Two-electron density-matrix bounds for MgNH₂, (7e, 8o)

The model geometry is planar C2v, with these bond lengths in Å: Mg–N 1.90; each N–H 1.02. Angle: H1–N–H2 107°. H is the Coulomb Hamiltonian of 7 electrons in the 8 natural orbitals of a ²A₁ CASSCF/cc-pVDZ solution, with 7 inner orbitals (5 a₁, 1 b₁, 1 b₂) kept full. This finite model is defined by its integrals in double precision, and its lower bounds say nothing about the continuum.

Orbitals (C2v labels; main atomic weights; outer means beyond the valence shells):
1 (b₁): N 2pπ
2 (a₁): σ(N–H); N 2p 50%, H 1s 36%
3 (b₂): σ(N–H); N 2p 60%, H 1s 40%
4 (a₁): on Mg; Mg 3s 75%, Mg 3p 20%
5 (a₁): σ*(N–H); H 1s 55%, N 2p 21%
6 (b₁): partly outer N p
7 (b₂): σ*(N–H); H 1s 56%, N 2p 37%
8 (b₂): outer

The determinant Φ with occupations |22210000⟩ and unpaired spins up lies at −255.2172 hartree. E is H's lowest doublet eigenvalue, in millihartree (mEh) from there, and −E will be called the correlation energy. How closely does each positivity condition bound E, and what does it forbid?

Energy bounds are rounded outwards (lower ones down, upper ones up). The gaps and percentages that follow come from the printed numbers, and are rounded down where marked ≥.

⟨H⟩ is linear in the one- and two-electron density matrices (the moments), so its minimum under conditions that every state obeys is a lower bound, here certified in interval arithmetic. The minimizing moments are called the optimum. With annihilators a, occupations n = a†a and their total N, ⟨B†B⟩ ≥ 0 for any linear combination B of monomials aa (D), a†a† (Q) or a†a (G). For aaa (T1) or a†aa (T2), the three-electron terms cancel in ⟨B†B + BB†⟩ ≥ 0. With S_z = S = 1/2, the sum rules are ⟨X(N↑ − 4)⟩ = ⟨X(N↓ − 3)⟩ = ⟨XS₊⟩ = 0 for X = 1 or a†a. They fix 6 ↑↑, 12 ↑↓ and 3 ↓↓ electron pairs, and 6, 20 and 10 hole pairs. The 840 distinct moments fill blocks of these sizes.
operators | A₁ | A₂ | B₁ | B₂
D, Q, ΔS_z = 0 | 22 | 12 | 12 | 18
D, Q, ΔS_z = ±1 | 7 | 6 | 6 | 9
G, ΔS_z = 0 | 44 | 24 | 24 | 36
G, ΔS_z = ±1 | 22 | 12 | 12 | 18
T1, ΔS_z = ±1/2 | 60 | 54 | 50 | 60
T1, ΔS_z = ±3/2 | 13 | 18 | 12 | 13
T2, ΔS_z = ±1/2 | 204 | 162 | 166 | 204
T2, ΔS_z = ±3/2 | 60 | 54 | 50 | 60

H couples Φ by V = 194 mEh to a function with occupations |21111010⟩ that lies Δ = 2206 above it, so those two alone reach about Δ/2 − √(V² + Δ²/4) = −17. Full CI (602 ²A₁ functions) gives a state Ψ with the leading weights |22210000⟩ 0.964, |21111010⟩ 0.0067, |02210200⟩ 0.0058, |11211100⟩ 0.0050, |12110110⟩ 0.0049, |20212000⟩ 0.0042 and occupations 1.976, 1.976, 1.974, 1.000, 0.024, 0.023, 0.022, 0.005. Ψ proves E ≤ −82.135 and is numerically exact, so a lower bound's gap to that is its own slack. Among cheaper upper bounds, CISD (75 functions) gives −79.3, CISDT (253 functions) gives −79.5 and CISDTQ (469 functions) gives −82.100, with excitations counted by orbital occupations.

In the ladder, Pauli caps each spin orbital at one electron. An eigenvalue is the least value of a condition's mean square over B with coefficients of norm 1, and the last column has those below −10⁻⁵ of the next two conditions, at each optimum.
conditions | E ≥ | gap | gap over −E | seconds | eigenvalues
D | −2254 | 2171.865 | 2644% | 0.5 | Q −2.3, G −8.5
D+Pauli | −1646 | 1563.865 | 1904% | 0.5 | Q −1.0, G −3.6
DQ | −447 | 364.865 | 444% | 0.6 | G −0.85, T1 −0.19
DG | −91.94 | 9.805 | 12% | 0.8 | Q −0.020, T1 −0.019
DQG | −89.20 | 7.065 | 8.6% | 0.9 | T1 −0.0037, T2 −0.0056
DQG+T1 | −84.69 | 2.555 | 3.1% | 1.7 | T2 −0.0016
DQG+T2 | −82.340 | 0.205 | 0.25% | 9.2 | –
DQG+T1+T2 | −82.340 | 0.205 | 0.25% | 11 | –

D alone lets orbital 3 [σ(N–H)] hold 3.32 electrons, and Pauli closes 28% of the D gap.

The D+Pauli optimum violates Q, for example on orbitals 2, 3 [σ(N–H)]. Take B₁ = a†₂↓a†₃↑ and B₂ = a†₂↑a†₃↓.
rounded mean of | Ψ | D+Pauli
B₁†B₁ = (1−n₂↓)(1−n₃↑) = 1 − n₂↓ − n₃↑ + n₂↓n₃↑ | 0.004 | 0.003
B₂†B₂ = (1−n₂↑)(1−n₃↓) = 1 − n₂↑ − n₃↓ + n₂↑n₃↓ | 0.004 | −0.056
B₁†B₂ = a₃↑a₂↓a†₂↑a†₃↓ = a†₂↑a†₃↓a₃↑a₂↓ | −0.003 | 0.947
The last column's −0.056 for B₂ is already impossible, and the cross term makes it worse. For B = B₁ − B₂, ⟨B†B⟩ = 0.003 − 0.056 − 2×0.947 = −1.947, against 0.014 in Ψ. In all, Q closes 77% of the D+Pauli gap. Imposing this 2×2 block alone gives E ≥ −1529, or 9.8% of the gain from Q. All of Q on these 2 orbitals gives E ≥ −1402, or 20% of that gain.

The DQ optimum violates G, for example on orbitals 1 [N 2pπ], 2 [σ(N–H)], 5 [σ*(N–H)] and 6 [partly outer N p]. Take B₁ = a†₆↑a₁↑, B₂ = a†₆↓a₁↓ and B₃ = a†₂↑a₅↑.
rounded mean of | Ψ | DQ
B₁†B₁ = n₁↑(1−n₆↑) = n₁↑ − n₁↑n₆↑ | 0.988 | 0.916
B₂†B₂ = n₁↓(1−n₆↓) = n₁↓ − n₁↓n₆↓ | 0.988 | 0.867
B₃†B₃ = (1−n₂↑)n₅↑ = n₅↑ − n₂↑n₅↑ | 0.010 | 0.071
B₁†B₂ = a†₁↑a₆↑a†₆↓a₁↓ = −a†₁↑a†₆↓a₆↑a₁↓ | 0.005 | 0.000
B₁†B₃ = a†₁↑a₆↑a†₂↑a₅↑ = −a†₁↑a†₂↑a₆↑a₅↑ | −0.025 | −0.284
B₂†B₃ = a†₁↓a₆↓a†₂↑a₅↑ = −a†₁↓a†₂↑a₆↓a₅↑ | −0.041 | −0.267
For B = B₁ + B₂ + 3B₃, the last column gives ⟨B†B⟩ = 0.916 + 0.867 + 9×0.071 + 2×0.000 − 6×0.284 − 6×0.267 = −0.884, against 1.680 in Ψ. In all, G closes 98% of the DQ gap. Imposing this 3×3 block alone gives E ≥ −442, or 1.4% of the gain from G. All of G on these 4 orbitals gives E ≥ −388, or 16% of that gain.

The DG optimum violates Q, for example on orbitals 1 [N 2pπ], 3 [σ(N–H)] and 7 [σ*(N–H)]. Take B₁ = a†₇↑a†₇↓, B₂ = a†₁↑a†₁↓ and B₃ = a†₃↑a†₃↓.
rounded mean of | Ψ | DG
B₁†B₁ = (1−n₇↑)(1−n₇↓) = 1 − n₇↑ − n₇↓ + n₇↑n₇↓ | 0.9830 | 0.9831
B₂†B₂ = (1−n₁↑)(1−n₁↓) = 1 − n₁↑ − n₁↓ + n₁↑n₁↓ | 0.0065 | 0.0052
B₃†B₃ = (1−n₃↑)(1−n₃↓) = 1 − n₃↑ − n₃↓ + n₃↑n₃↓ | 0.0065 | 0.0049
B₁†B₂ = a₇↓a₇↑a†₁↑a†₁↓ = a†₁↑a†₁↓a₇↓a₇↑ | −0.0088 | −0.0372
B₁†B₃ = a₇↓a₇↑a†₃↑a†₃↓ = a†₃↑a†₃↓a₇↓a₇↑ | −0.0652 | −0.0760
B₂†B₃ = a₁↓a₁↑a†₃↑a†₃↓ = a†₃↑a†₃↓a₁↓a₁↑ | 0.0014 | −0.0023
For B = B₁ + 4B₂ + 7B₃, the last column gives ⟨B†B⟩ = 0.9831 + 16×0.0052 + 49×0.0049 − 8×0.0372 − 14×0.0760 − 56×0.0023 = −0.1840, against 0.5007 in Ψ. In all, Q closes 28% of the DG gap. Imposing this 3×3 block alone gives E ≥ −91.74, or 7.3% of the gain from Q. All of Q on these 3 orbitals gives E ≥ −91.74, or 7.3% of that gain.

The DQG optimum violates T1, for example on orbitals 2 [σ(N–H)], 5 [σ*(N–H)] and 8 [outer]. Take B₁ = a₈↓a₈↑a₅↑ and B₂ = a₅↑a₂↓a₂↑ (braces are anticommutators).
rounded mean of | Ψ | DQG
{B₁†, B₁} = n₅↑n₈↑n₈↓ + (1−n₅↑)(1−n₈↑)(1−n₈↓) = 1 − n₅↑ − n₈↑ − n₈↓ + n₅↑n₈↑ + n₅↑n₈↓ + n₈↑n₈↓ | 0.9851 | 0.9855
{B₂†, B₂} = n₂↑n₂↓n₅↑ + (1−n₂↑)(1−n₂↓)(1−n₅↑) | 0.0022 | 0.0009
{B₁†, B₂} = [n₅↑ + (1−n₅↑)]a†₈↑a†₈↓a₂↓a₂↑ = a†₈↑a†₈↓a₂↓a₂↑ | −0.0236 | −0.0453
In the last column the cross term's size exceeds the Cauchy–Schwarz limit √(0.9855×0.0009) = 0.0298. For B = B₁ + 15B₂, ⟨B†B + BB†⟩ = 0.9855 + 225×0.0009 − 30×0.0453 = −0.1710, against 0.7721 in Ψ. In all, T1 closes 64% of the DQG gap. Imposing this 2×2 block alone gives E ≥ −89.16, or 0.9% of the gain from T1. All of T1 on these 3 orbitals gives E ≥ −89.08, or 2.7% of that gain.

The DQG optimum violates T2, for example on orbitals 2, 3 [σ(N–H)] and 7 [σ*(N–H)]. Take B₁ = a†₃↑a₇↓a₂↓ and B₂ = a†₂↑a₇↓a₃↓.
rounded mean of | Ψ | DQG
{B₁†, B₁} = n₂↓(1−n₃↑)n₇↓ + (1−n₂↓)n₃↑(1−n₇↓) = n₃↑ − n₂↓n₃↑ + n₂↓n₇↓ − n₃↑n₇↓ | 0.0123 | 0.0128
{B₂†, B₂} = (1−n₂↑)n₃↓n₇↓ + n₂↑(1−n₃↓)(1−n₇↓) | 0.0031 | −0.0003
{B₁†, B₂} = −[n₇↓ + (1−n₇↓)]a†₂↑a†₂↓a₃↓a₃↑ = −a†₂↑a†₂↓a₃↓a₃↑ | −0.0041 | −0.0045
The last column's −0.0003 for B₂ is already impossible, and the cross term makes it worse. For B = B₁ + 2B₂, ⟨B†B + BB†⟩ = 0.0128 − 4×0.0003 − 4×0.0045 = −0.0064, against 0.0083 in Ψ. In all, T2 closes 97% of the DQG gap. Imposing this 2×2 block alone gives E ≥ −89.14, or 0.9% of the gain from T2. All of T2 on these 3 orbitals gives E ≥ −89.04, or 2.3% of that gain.

The DQG+T1 optimum violates T2, for example on orbitals 1 [N 2pπ], 2, 3 [σ(N–H)] and 6 [partly outer N p]. Take B₁ = a†₃↓a₃↑a₁↑, B₂ = a†₂↓a₂↑a₁↑ and B₃ = a†₆↓a₆↑a₁↑.
rounded mean of | Ψ | DQG+T1
{B₁†, B₁} = n₁↑n₃↑(1−n₃↓) + (1−n₁↑)(1−n₃↑)n₃↓ = n₃↓ + n₁↑n₃↑ − n₁↑n₃↓ − n₃↑n₃↓ | 0.00582 | 0.00466
{B₂†, B₂} = n₁↑n₂↑(1−n₂↓) + (1−n₁↑)(1−n₂↑)n₂↓ | 0.00520 | 0.00377
{B₃†, B₃} = n₁↑n₆↑(1−n₆↓) + (1−n₁↑)(1−n₆↑)n₆↓ | 0.00076 | 0.00080
{B₁†, B₂} = [n₁↑ + (1−n₁↑)]a†₂↓a†₃↑a₃↓a₂↑ = a†₂↓a†₃↑a₃↓a₂↑ | −0.00277 | −0.00285
{B₁†, B₃} = [n₁↑ + (1−n₁↑)]a†₃↑a†₆↓a₆↑a₃↓ = a†₃↑a†₆↓a₆↑a₃↓ | 0.00065 | 0.00111
{B₂†, B₃} = [n₁↑ + (1−n₁↑)]a†₂↑a†₆↓a₆↑a₂↓ = a†₂↑a†₆↓a₆↑a₂↓ | 0.00079 | 0.00107
For B = B₁ + B₂ − 2B₃, the last column gives ⟨B†B + BB†⟩ = 0.00466 + 0.00377 + 4×0.00080 − 2×0.00285 − 4×0.00111 − 4×0.00107 = −0.00279, against 0.00276 in Ψ. In all, T2 closes 92% of the DQG+T1 gap. Imposing this 3×3 block alone gives E ≥ −84.65, or 1.7% of the gain from T2. All of T2 on these 4 orbitals gives E ≥ −84.60, or 3.8% of that gain.

The optima's moments, here and above, are uncertified. In this selection, n with no arrow counts both spins, and S is an orbital's spin.
rounded mean of | Ψ | DQG+T1+T2 | DQG+T1 | DQG | DQ
n₁ | 1.976 | 1.976 | 1.972 | 1.969 | 1.783
n₂ | 1.976 | 1.976 | 1.975 | 1.972 | 1.844
n₃ | 1.974 | 1.973 | 1.973 | 1.973 | 1.842
n₄ | 1.000 | 1.000 | 1.002 | 1.000 | 0.999
n₅ | 0.024 | 0.024 | 0.025 | 0.026 | 0.156
n₆ | 0.023 | 0.024 | 0.025 | 0.026 | 0.146
n₇ | 0.022 | 0.022 | 0.023 | 0.025 | 0.171
n₈ | 0.005 | 0.005 | 0.005 | 0.008 | 0.059
a†₆↑a†₆↓a₁↓a₁↑ | −0.077 | −0.078 | −0.082 | −0.080 | −0.260
a†₅↑a†₅↓a₂↓a₂↑ | −0.066 | −0.066 | −0.068 | −0.066 | −0.219
a†₇↑a†₇↓a₃↓a₃↑ | −0.065 | −0.065 | −0.068 | −0.068 | −0.248
S₁·S₆ | −0.007 | −0.007 | −0.007 | −0.007 | 0.000
S₃·S₇ | −0.006 | −0.006 | −0.006 | −0.005 | 0.004

So −82.340 ≤ E ≤ −82.135. CISD provably holds at least 79.3/89.20 ≥ 88.9% of the correlation energy by DQG, and 79.3/82.340 ≥ 96.3% by DQG+T1+T2.